A Delsarte–Yudin test of 24 mutually unbiased bases in dimension 23 as a ground state of 1/r³ on ℂP²²

N = 552 pure states of a system with 23 levels act as classical particles. Unit vectors x and y have the distance r = √(1 − |⟨x,y⟩|²). The energy E sums 1/r³ over all 152076 pairs, and E₀ is its minimum. The candidate is all 24 mutually unbiased bases that are known to exist here.

Bounds are rounded outwards (lower ones down, upper ones up).

A vector is orthogonal to the 22 others of its basis, and has squared overlap 1/23 with the 529 in other bases.

With t = |⟨x,y⟩|², a pair has f(t) = 1/(1 − t)^(3/2). The zonal polynomials of ℂP²² are P₁ = (23t − 1)/22, P₂ = (300t² − 48t + 1)/253, P₃ = (2925t³ − 975t² + 75t − 1)/2024, … Decimals are calculated from unrounded values, and then rounded.
t | partners n | f | P₁ | P₂ | P₃
0 | 22 | 1 | −1/22 | 1/253 | −1/2024
1/23 | 529 | 1.06895084 | 0 | −25/12167 | 91/279841
So E/N = ½ Σ n f = 293.737497. The candidate's structure factors S_k = 1 + Σ n P_k are S₁ = 0, S₂ = 0, S₃ = 2457/2116, so it's a 2-design. Any configuration's S_k are sums of squares, and for h = Σ c_k P_k,
2E/N = 552c₀ − h(1) + Σ n (f − h) + Σ_(k≥1) c_k S_k.
A bound needs h ≤ f and c₁, c₂, … ≥ 0.

Equality needs h to touch f at each of the candidate's values of t, tangentially except at 0. That takes degree 2, which the design's strength covers. The divided differences of f at 0, 1/23, 1/23 are
order 0: 1, 1.06895084, 1.06895084
order 1: 1.58586931, 1.67630927
order 2: 2.08011901
Newton's products expand as
t = 1/23 + (22/23) P₁
t(t − 1/23) = 11/6348 + (1474/13225) P₁ + (253/300) P₂
So h = 1.07255533 + 1.74875934 P₁ + 1.7542337 P₂. The slack f − h = t(t − 1/23)² f⁽³⁾(ξ)/6 is nonnegative, like every derivative of f.

Hence E₀/N ≥ (552c₀ − h(1))/2 ≈ (552 × 1.07255533 − 4.57554837)/2. Both slack sums vanish exactly on the candidate, so it is a ground state, and 293.73749 ≤ E₀/N ≤ 293.73750. Newton's products have no negative coefficient on P₁, P₂, …, so the proof works for every f with nonnegative derivatives: the candidate is universally optimal in Cohn and Kumar's sense.

Lower degrees give 293.696 (degree 1, contacts at 0.042).